N-representability conditions along a potential curve: starting from 6 electrons in 6 orbitals of the cation C=C[SiH2+] with its C2–H6 bond stretched to 1.25 Å

We compare three geometries.
A. The cation C₂H₅Si⁺ (SMILES C=C[SiH2+], with its heavy atoms numbered from the left), with its C2–H6 bond stretched from 1.09 to 1.25 Å. Bond lengths in Å: C1–C2 1.34; C2–Si 1.86.
B. The cation C₂H₅Si⁺, with its C2–H6 bond stretched from 1.09 to 1.65 Å. Bond lengths in Å: C1–C2 1.34; C2–Si 1.86.
C. The cation C₂H₅Si⁺, with its C2–H6 bond stretched from 1.09 to 2.25 Å. Bond lengths in Å: C1–C2 1.34; C2–Si 1.86.

We keep 6 electrons in 6 localized RHF/def2-SVP orbitals, and freeze the other 24. Filled in the mean field: 1 = σ(C2–Si), 2 = σ(C2–H6), 3 = π(C1–C2). Empty: 4 = π*(C1–C2), 5 = σ*(C2–Si), 6 = σ*(C2–H6).

H = Σ h_pq E_pq + ½ Σ (pq|rs)(E_pq E_rs − δ_qr E_ps), where E_pq = a_p†a_q + b_p†b_q, and a and b annihilate up and down electrons. Our bounds are for this finite model, defined by these rounded integrals, with h_pq = h_qp, (pq|rs) = (qp|rs) = (rs|pq) and all others zero. Repulsion integrals under 15 were replaced by their mean field. All energies are in millihartree. H leaves out the nuclear repulsion and the frozen electrons' energy, which change with the geometry, so only the gaps can be compared between geometries. Each integral is given at A/B/C.
h11 = −2969/−2942/−2906, h22 = −2894/−2560/−2237, h33 = −2466/−2429/−2375, h44 = −2105/−2070/−2018, h55 = −2082/−2021/−1961, h66 = −2219/−2195/−2078, h12 = −130/−111/−66, h15 = −417/−388/−363, h16 = −57/−55/−46, h25 = −43/−26/−22, h26 = −334/−379/−435, h34 = 381/372/350, h56 = −23/−23/−23
(11|11) = 612/617/616, (11|22) = 380/357/336, (11|33) = 384/386/388, (11|44) = 357/360/363, (11|55) = 495/494/491, (11|66) = 382/361/337, (22|22) = 638/526/423, (22|33) = 364/334/304, (22|44) = 357/327/297, (22|55) = 348/318/291, (22|66) = 602/522/441, (33|33) = 418/420/422, (33|44) = 434/435/437, (33|55) = 343/341/337, (33|66) = 361/337/309, (44|44) = 511/510/510, (44|55) = 323/320/317, (44|66) = 356/333/306, (55|55) = 451/447/442, (55|66) = 352/324/294, (66|66) = 620/561/494
(12|12) = 17/21/28, (13|13) = 31/33/34, (14|14) = 21/23/26, (15|15) = 108/107/105, (16|16) = 19/20/22, (23|23) = 17/0/0, (24|24) = 17/0/0, (26|26) = 155/159/164, (34|34) = 120/121/122, (56|56) = 17/15/0
(11|15) = 77/83/89, (11|25) = 21/20/19, (11|26) = 96/108/125, (11|34) = −103/−107/−111, (22|12) = 28/35/32, (22|15) = 94/77/62, (22|16) = 28/28/23, (22|34) = −95/−79/−65, (33|15) = 76/75/75, (33|26) = 79/90/104, (33|34) = −26/−27/−27, (33|56) = −15/−17/−20, (44|15) = 85/84/83, (44|26) = 82/92/104, (44|34) = 32/31/29, (44|56) = −16/−17/−21, (55|15) = 63/62/60, (55|25) = 0/0/15, (55|26) = 88/95/104, (55|34) = −87/−87/−87, (66|12) = 20/28/31, (66|15) = 103/90/77, (66|16) = 22/24/22, (66|25) = 0/0/−16, (66|26) = 0/0/−15, (66|34) = −94/−82/−69
(12|15) = 0/15/16, (12|16) = 16/19/24, (13|14) = −24/−26/−28, (13|45) = 0/−15/−15, (14|45) = 0/15/16, (15|26) = 45/46/47, (15|34) = −39/−40/−41, (16|56) = 15/0/0, (23|24) = −16/0/0, (26|34) = −35/−38/−40

We want one set of conditions that bounds the energy E of the lowest singlet well at all three geometries. Which are needed where? The variational 2-RDM (two-electron reduced density matrix) lower bound, or bootstrap, is a semidefinite program. Its unknowns are the one- and two-body moments (expectation values), and it minimizes ⟨H⟩ under conditions that the true state meets. The moments that it finds, the minimizer, need not be those of any state. They can be taken real, and averaged over spin rotations and the changes of orbitals' signs that leave H unchanged. We start with the sum rules ⟨N⟩ = 6, ⟨E_pq N⟩ = 6⟨E_pq⟩ and ⟨S²⟩ = 0, and with ⟨O†O⟩ ≥ 0 for every O that removes two electrons (the P condition), adds two (Q) or moves one (G). At each step we try further conditions, going on to larger ones, up to a limit, if none gains much. We shortlist them by their results, and from that list keep the cheapest that lowers the largest gap at least nine tenths as much as the best.

For orbital 1, say, α1 = a1†a1, β1 = b1†b1, α1′ = 1 − α1, n1 = E11, m1 = 2 − n1, S1 is its spin, and z1, s1 and d1 project on zero, single and double occupation. Numbers are computed in floating point unless they are called proved. Proved bounds are rounded outwards. Unproved energies and gains can be off by 1 in their last digit, as we round them so that they add up. Working uses the printed numbers, an expectation value given without working uses the unrounded moments, and a 0 may be a small number rounded.

The upper bounds come from trial states. Their main configurations are given as the number of electrons in each orbital, with their weights rounded down.
At A, the lowest singlet eigenvector is at −10662.368, with 222000 95.2%, 220200 2.4%, 202002 1.1%, 022020 0.48%, 121110 0.18%, 112011 0.17%.
At B, the lowest singlet eigenvector is at −10167.637, with 222000 92.9%, 202002 3.1%, 220200 2.4%, 022020 0.44%, 121110 0.21%, 112011 0.20%.
At C, the lowest singlet eigenvector is at −9680.884, with 222000 86.4%, 202002 9.5%, 220200 2.3%, 022020 0.39%, 200202 0.28%, 121110 0.21%.

Step 1. P, Q and G leave gaps of 1.842, 2.202 and 2.766.

We look at A. We show a few of the moments, rounded, in units of 10⁻⁴. We mostly pick ones that differ a lot from the trial state's, or that a test below depends on.
moment | meaning | trial state | minimizer
z1 | σ(C2–Si) empty | 53 | 66
m1m3 | holes in σ(C2–Si) times holes in π(C1–C2) | 28 | 140
m3n5 | holes in π(C1–C2) times electrons in σ*(C2–Si) | 29 | 170
n4n5 | electrons in π*(C1–C2) times electrons in σ*(C2–Si) | 28 | 174
S1·S6 | spin correlation of σ(C2–Si) and σ*(C2–H6) | −1 | −16
E43 | an electron from π(C1–C2) to π*(C1–C2) | 368 | 390
E41E53 | electrons from σ(C2–Si) to π*(C1–C2) and from π(C1–C2) to σ*(C2–Si) | −448 | −592
Against the trial state, the minimizer changes the terms of H that move no electrons by +2.82. Among the others, it saves most on moving two electrons from σ(C2–Si) and π(C1–C2) to π*(C1–C2) and σ*(C2–Si) (−0.79), then an electron from π(C1–C2) to π*(C1–C2) (−0.58), then a pair from σ(C2–Si) to π*(C1–C2) (−0.57).
With K = n4 + n5 + n6 electrons excited, ⟨K(K − 1)⟩/⟨K⟩ would be 1 for double excitations alone. It is 1.05 in the trial state and 1.56 in the minimizer, whose excitations come in larger bunches.

To find the numbered tests, we scan thousands of simple inequalities at the minimizer, and pick a few that it breaks, favouring short ones with a large estimated gain.

(1) W = 3 S1·S5 + S1·S6 vanishes unless σ(C2–Si) has an unpaired electron. If only orbital 5 has one too, W ≥ −9/4, and if only 6 has, W ≥ −¾. If both have, W is 1 in the quartet and −1 ± ½√7 in the doublets. So, rounding down, W ≥ −(19/8) s1.
⟨(19/8) s1 + 3 S1·S5 + S1·S6⟩ = (19/8)(32) + 3(−28) + (−16) = −24, which is impossible. The trial state gives 7.3. Mixing in 24/31.3 ≈ 77% of the trial state would repair it, so alone it can close at most that much of the gap.

We look at B.
moment | meaning | trial state | minimizer
z1 | σ(C2–Si) empty | 51 | 70
n4n5 | electrons in π*(C1–C2) times electrons in σ*(C2–Si) | 33 | 145
S1·S5 | spin correlation of σ(C2–Si) and σ*(C2–Si) | −33 | −31
S2·S5 | spin correlation of σ(C2–H6) and σ*(C2–Si) | −2 | −29
E62E43 | electrons from σ(C2–H6) to σ*(C2–H6) and from π(C1–C2) to π*(C1–C2) | 896 | 1033
Against the trial state, the minimizer changes the terms of H that move no electrons by +3.59. Among the others, it saves most on moving two electrons from σ(C2–H6) and π(C1–C2) to π*(C1–C2) and σ*(C2–H6) (−1.04), then a pair from σ(C2–Si) to σ*(C2–Si) (−1.01), then two electrons from σ(C2–Si) and σ(C2–H6) to σ*(C2–Si) and σ*(C2–H6) (−0.82).
⟨K(K − 1)⟩/⟨K⟩ is 1.33, against 1.09 in the trial state.

(2) An odd number of electrons in σ*(C2–Si) leaves a net spin. With Y = n5 − 1 and T = 2 S1 + S5, Y + 2Tz is odd, so its square is at least 1, and averaging over rotations gives 3Y² + 4T² ≥ 3.
⟨Y²⟩ = ⟨1 − n5 + 2 d5⟩ = 10000 − 175 + 2(60) = 9945
⟨T²⟩ = ⟨3 s1 + ¾ s5 + 4 S1·S5⟩ = 3(36) + ¾(55) + 4(−31) = 25.25
⟨3Y² + 4T² − 3⟩ = 3(9945) + 4(25.25) − 30000 = −64, which is impossible. The trial state gives 29.

We look at C.
moment | meaning | trial state | minimizer
z1 | σ(C2–Si) empty | 50 | 70
m1n5 | holes in σ(C2–Si) times electrons in σ*(C2–Si) | 231 | 297
m3n5 | holes in π(C1–C2) times electrons in σ*(C2–Si) | 35 | 136
n4n5 | electrons in π*(C1–C2) times electrons in σ*(C2–Si) | 35 | 159
E62E43 | electrons from σ(C2–H6) to σ*(C2–H6) and from π(C1–C2) to π*(C1–C2) | 861 | 1143
Against the trial state, the minimizer changes the terms of H that move no electrons by +3.97. Among the others, it saves most on moving two electrons from σ(C2–H6) and π(C1–C2) to π*(C1–C2) and σ*(C2–H6) (−2.26), then two electrons from σ(C2–Si) and σ(C2–H6) to σ*(C2–Si) and σ*(C2–H6) (−1.54), then a pair from σ(C2–Si) to σ*(C2–Si) (−1.10).

Erdahl's T1 condition is ⟨O†O + OO†⟩ ≥ 0 for any sum O of products of three annihilators. The three-body terms cancel.
(3) This tests the amplitude for moving a pair from π(C1–C2) to π*(C1–C2) with the T1 operators u = a1a5b5, v = a1a4b4 and w = a1a3b3, writing (u,v) for ⟨u†v + vu†⟩.
(u,u) = ⟨α1α5β5 + α1′α5′β5′⟩ = ⟨½ m1 + d5 − ½ m1n5⟩ = ½(176) + 55 − ½(297) = −5.5, which is already impossible
(v,v) = ⟨α1α4β4 + α1′α4′β4′⟩ = ⟨½ m1 + d4 − ½ m1n4⟩ = ½(176) + 284 − ½(128) = 308
(w,w) = ⟨α1α3β3 + α1′α3′β3′⟩ = ⟨1 − ½ m1 − m3 + z3 + ½ m1m3⟩ = 10000 − ½(176) − 625 + 278 + ½(103) = 9616.5
(u,v) = ⟨a5†b5†b4a4⟩ = ⟨½ E54²⟩ = ½(29) = 14.5
(u,w) = ⟨a5†b5†b3a3⟩ = ⟨½ E53²⟩ = ½(99) = 49.5
(v,w) = ⟨a4†b4†b3a3⟩ = ⟨½ E43²⟩ = ½(−3247) = −1623.5
For O = 14u − 6v − w, (O,O) = 196(−5.5) + 36(308) + 9616.5 − 168(14.5) − 28(49.5) + 12(−1623.5) = −3677.5, which is impossible. The trial state gives 890. So alone it can close at most 3677.5/4567.5 ≈ 81% of the gap.

(4) W = 3 S1·S5 − S1·S4 vanishes unless σ(C2–Si) has an unpaired electron. If only orbital 5 has one too, W ≥ −9/4, and if only 4 has, W ≥ −¼. If both have, W is ½ in the quartet and −½ ± ½√13 in the doublets. So, rounding down, W ≥ −(19/8) s1.
⟨(19/8) s1 + 3 S1·S5 − S1·S4⟩ = (19/8)(37) + 3(−35) − 8 ≈ −25.1, which is impossible. The trial state gives 4.9. So alone it can close at most 25.1/30 ≈ 84% of the gap.

T2 is like T1, but for products of a creator followed by two annihilators. T2′ extends T2 by letting each of its two squares add its own single annihilators, on any of the same orbitals, to O. Braces limit O to some orbitals. Three sets in braces give the orbitals for each of O's three factors. Doublet or quartet limits O to that spin. We can ask that a few orbitals have a positive reduced density matrix, with only the electron numbers and spins that the other orbitals can complete. Its higher moments are new unknowns, shared with any other condition on those orbitals.
A condition's cost is its number of Lagrange multipliers: one for an equation or inequality, and r(r + 1)/2 for each spin block with r rows, which makes 2034 for P, Q and G. Its gain is the rise in the bound when we add it and solve again.
To search for good orbitals for a type of condition, we estimate the gains of many choices at one geometry, solve with up to three of the most promising, and list the best at that geometry. Other candidates may just take the orbitals of a numbered test. In all we solve with 22 conditions, and list 13.
condition | cost | gain at A | gain at B | gain at C | largest gap
(1) alone | 1 | 0.071 | 0.059 | 0.051 | 2.715
(4) alone | 1 | 0.000 | 0.030 | 0.097 | 2.669
(3) alone | 1 | 0.074 | 0.152 | 0.239 | 2.527
(3) with any coefficients | 6 | 0.145 | 0.200 | 0.306 | 2.460
density matrix of {1,5} | 15 | 0.036 | 0.048 | 0.137 | 2.629
T1 on {2,4,6} | 37 | 0.196 | 0.024 | 0.012 | 2.754
density matrix of {1,5,6} | 105 | 0.246 | 0.308 | 0.253 | 2.513
(4) for every choice of orbitals | 120 | 0.087 | 0.057 | 0.126 | 2.640
T1 on {1,3,4,5} | 220 | 0.423 | 0.655 | 0.775 | 1.991
quartet T2 on {1,3,4,5} | 300 | 0.454 | 0.670 | 0.770 | 1.996
T2′ on {3,4}†{1,5}{3,4} | 336 | 0.278 | 0.416 | 0.359 | 2.407
T2 on {1,4,5}†{1,3,4}{1,3,4} | 423 | 0.363 | 0.526 | 0.537 | 2.229
T1 on {1,4}{3,4,5}{1,3,5,6} | 480 | 0.454 | 0.748 | 0.862 | 1.904
We keep T1 on {1,4}{3,4,5}{1,3,5,6}, and the gaps become 1.388, 1.454 and 1.904.

Step 2. The largest gap is at C.
moment | meaning | trial state | minimizer
z2 | σ(C2–H6) empty | 1012 | 1027
m1m2 | holes in σ(C2–Si) times holes in σ(C2–H6) | 51 | 147
m1n6 | holes in σ(C2–Si) times electrons in σ*(C2–H6) | 55 | 157
m2n5 | holes in σ(C2–H6) times electrons in σ*(C2–Si) | 84 | 180
E62E43 | electrons from σ(C2–H6) to σ*(C2–H6) and from π(C1–C2) to π*(C1–C2) | 861 | 1142

(5) This tests the amplitude for moving an electron from σ(C2–H6) to σ*(C2–H6) with the T2 operators u = b2†a2a6, v = b1†a1a2 and w = b1†a1a6.
(u,u) = ⟨α2β2′α6 + α2′β2α6′⟩ = ⟨½ m2 − z2 + ⅔ S2·S6⟩ = ½(2080) − 1027 + ⅔(−22) ≈ −1.7, which is already impossible
(v,v) = ⟨α1β1′α2 + α1′β1α2′⟩ = ⟨½ m1 − z1 + ⅔ S1·S2⟩ = ½(165) − 58 + ⅔(11) ≈ 32
(w,w) = ⟨α1β1′α6 + α1′β1α6′⟩ = ⟨½ m1 − z1 + ⅔ S1·S6⟩ = ½(165) − 58 + ⅔(−10) ≈ 17.8
(u,v) = ⟨a6†b1†b2a1⟩ = ⟨−⅙ E62m1 + ⅓ E61E12⟩ = −⅙(1) + ⅓(−35) ≈ −11.8
(u,w) = ⟨−a1†b2†b1a2⟩ = ⟨⅔ S1·S2⟩ = ⅔(11) ≈ 7.3
(v,w) = ⟨−a6†a2α1′ + a6†a2β1′⟩ = ⟨⅙ E62m1 − ⅓ E61E12⟩ = ⅙(1) − ⅓(−35) ≈ 11.8
For O = 3u + v − w, (O,O) = 9(−1.7) + 32 + 17.8 + 6(−11.8) − 6(7.3) − 2(11.8) ≈ −104, which is impossible. The trial state gives 40. So alone it can close at most 104/144 ≈ 72% of the gap.

(6) This tests the amplitude for moving an electron from σ(C2–H6) to σ*(C2–H6) with the T1 operators u = a1b2a5, v = b1a2a5 and w = b1a5a6.
(u,u) = ⟨α1β2α5 + α1′β2′α5′⟩ = ⟨½ n5 + ¼ m1m2 − ¼ m1n5 − ¼ m2n5 − ⅓ S1·S2 + ⅓ S1·S5 − ⅓ S2·S5⟩ = 0
(v,v) = ⟨β1α2α5 + β1′α2′α5′⟩ = ⟨½ n5 + ¼ m1m2 − ¼ m1n5 − ¼ m2n5 − ⅓ S1·S2 − ⅓ S1·S5 + ⅓ S2·S5⟩ = 18
(w,w) = ⟨β1α5α6 + β1′α5′α6′⟩ = ⟨½ m1 − ¼ m1n5 − ¼ m1n6 + ¼ n5n6 − ⅓ S1·S5 − ⅓ S1·S6 + ⅓ S5·S6⟩ = 32
(u,v) = ⟨−a1†b2†b1a2⟩ = ⟨⅔ S1·S2⟩ = 7
(u,w) = ⟨a6†b1†b2a1⟩ = ⟨−⅙ E62m1 + ⅓ E61E12⟩ = −12
(v,w) = ⟨a6†a2β1′ − a6†a2α5⟩ = ⟨⅓ E62m1 − ⅙ E62n5 − ⅙ E61E12 + ⅙ E52E65⟩ = 13
For O = 3u − v + w, (O,O) = 9(0) + 18 + 32 − 6(7) + 6(−12) − 2(13) = −90, which is impossible. The trial state gives 44. So alone it can close at most 90/134 ≈ 67% of the gap.

We solve with 24 conditions, and list 11. From a long list like this one we also drop some at random, but never the best of all at that geometry.
condition | cost | gain at A | gain at B | gain at C | largest gap
(5) alone | 1 | 0.015 | 0.027 | 0.037 | 1.867
(6) alone | 1 | 0.008 | 0.022 | 0.031 | 1.873
(6) with any coefficients | 6 | 0.009 | 0.023 | 0.036 | 1.868
(5) with any coefficients | 6 | 0.019 | 0.027 | 0.044 | 1.860
T1 on {1,2,6} | 37 | 0.128 | 0.149 | 0.086 | 1.818
quartet T2 on {2,6}†{1,2,6}{2,5,6} | 78 | 0.160 | 0.134 | 0.213 | 1.691
T1 on {2,6}{1,2,5}{1,2,6} | 146 | 0.345 | 0.342 | 0.399 | 1.505
T1 on {1,2,5,6} | 220 | 0.435 | 0.460 | 0.463 | 1.441
density matrices of {1,2,5}, {1,2,6}, {1,5,6} and {2,5,6} | 420 | 0.427 | 0.397 | 0.386 | 1.518
quartet T2 on {1,2,5,6}†{1,3,5,6}{2,3,5,6} | 820 | 0.485 | 0.522 | 0.511 | 1.393
T1 on {1,2,4,5,6} | 875 | 0.604 | 0.523 | 0.500 | 1.404
We keep T1 on {1,2,5,6}, and the gaps become 0.953, 0.994 and 1.441.

Step 3. The largest gap is at C.
moment | meaning | trial state | minimizer
m2m3 | holes in σ(C2–H6) times holes in π(C1–C2) | 149 | 59
m2n4 | holes in σ(C2–H6) times electrons in π*(C1–C2) | 149 | 61
n4n6 | electrons in π*(C1–C2) times electrons in σ*(C2–H6) | 148 | 59
E51E62 | electrons from σ(C2–Si) to σ*(C2–Si) and from σ(C2–H6) to σ*(C2–H6) | −816 | −904
E62E43 | electrons from σ(C2–H6) to σ*(C2–H6) and from π(C1–C2) to π*(C1–C2) | 861 | 1196

We solve with 26 conditions, and list 11.
condition | cost | gain at A | gain at B | gain at C | largest gap
density matrix of {1,3,4} | 105 | 0.018 | 0.022 | 0.020 | 1.421
T1 on {2}{1,3,5,6}{1,2,3,5,6} | 231 | 0.008 | 0.000 | 0.003 | 1.438
T1 on {1,3,4,5,6} | 875 | 0.047 | 0.067 | 0.073 | 1.368
T2′ on {1,2,6}†{2,6}{1,5,6} | 981 | 0.019 | 0.009 | 0.036 | 1.405
T2 on {1,3,4}†{1,3,4}{1,3,5} | 1074 | 0.046 | 0.042 | 0.053 | 1.388
T2 on {2,3,4,6}†{3,4}{2,4,6} | 1200 | 0.155 | 0.001 | 0.013 | 1.428
density matrices of {1,2,5,6} and {1,3,4,5} | 1720 | 0.436 | 0.392 | 0.558 | 0.883
all of T1 | 2695 | 0.407 | 0.158 | 0.175 | 1.266
T2′ on {1,2,3,4,6}†{2,6}{1,2,3,6} | 2810 | 0.128 | 0.000 | 0.144 | 1.297
quartet T2 on {1,3,4,5,6}†{1,3,4,5,6}{2,3,4,5,6} | 2850 | 0.262 | 0.136 | 0.126 | 1.315
T2′ on {1,2,5,6} | 2928 | 0.109 | 0.087 | 0.115 | 1.326
We keep the density matrices of {1,2,5,6} and {1,3,4,5}, and the gaps become 0.517, 0.602 and 0.883.

Step 4. The largest gap is at C.
moment | meaning | trial state | minimizer
m2m3 | holes in σ(C2–H6) times holes in π(C1–C2) | 149 | 49
m3n6 | holes in π(C1–C2) times electrons in σ*(C2–H6) | 148 | 49
n4n6 | electrons in π*(C1–C2) times electrons in σ*(C2–H6) | 148 | 49
E51E62 | electrons from σ(C2–Si) to σ*(C2–Si) and from σ(C2–H6) to σ*(C2–H6) | −816 | −869
E62E43 | electrons from σ(C2–H6) to σ*(C2–H6) and from π(C1–C2) to π*(C1–C2) | 861 | 1175

We solve with 10 conditions, and list 6.
condition | cost | gain at A | gain at B | gain at C | largest gap
density matrix of {2,3,4,6} | 860 | 0.184 | 0.060 | 0.115 | 0.768
T1 on {2,3,4,5,6} | 875 | 0.087 | 0.000 | 0.015 | 0.868
quartet T2 on {2,5,6}†{1,3,4,5,6}{2,3,4,5,6} | 1035 | 0.043 | 0.000 | 0.015 | 0.868
quartet T2 | 4095 | 0.128 | 0.001 | 0.017 | 0.866
T2 on {2,3,4,5,6}†{3,4,6}{1,2,3,4} | 6085 | 0.187 | 0.128 | 0.193 | 0.690
T2′ on {1,2,3,4,5}†{2,6}{1,3,4,5,6} | 6813 | 0.121 | 0.265 | 0.501 | 0.396
We keep T2′ on {1,2,3,4,5}†{2,6}{1,3,4,5,6}, and the gaps become 0.396, 0.337 and 0.382.

In one more step we find no promising test that differs much from the earlier ones. We solve with 7 conditions, but the one that we would keep lowers the largest gap by only 13%. We stop without it.

The non-parallelity error, the largest gap less the smallest, has gone from 0.924 to 0.059. For comparison, P, Q and G would leave 0.546, 0.836 and 1.266 with all of T1 at a cost of 2695, or 0.055, 0.100 and 0.146 with all of T2′ at a cost of 30201.

For the conditions that we kept, the Lagrange multipliers write H as a constant plus terms with nonnegative expectation values (a sum-of-squares certificate, too long to print). Rounding them and the trial states, checking in exact arithmetic and rounding the result outwards proves −10662.765 ≤ E(A) ≤ −10662.367, −10167.975 ≤ E(B) ≤ −10167.636 and −9681.267 ≤ E(C) ≤ −9680.883.
Evaluating the certificate in the trial state shows where the remaining gap at A is, rounded so as to add up: 0.008 in P, 0.023 in Q, 0.136 in G, 0.119 in the density matrices of {1,2,5,6} and {1,3,4,5} and 0.110 in T2′ on {1,2,3,4,5}†{2,6}{1,3,4,5,6}. The other conditions have under 0.001 each.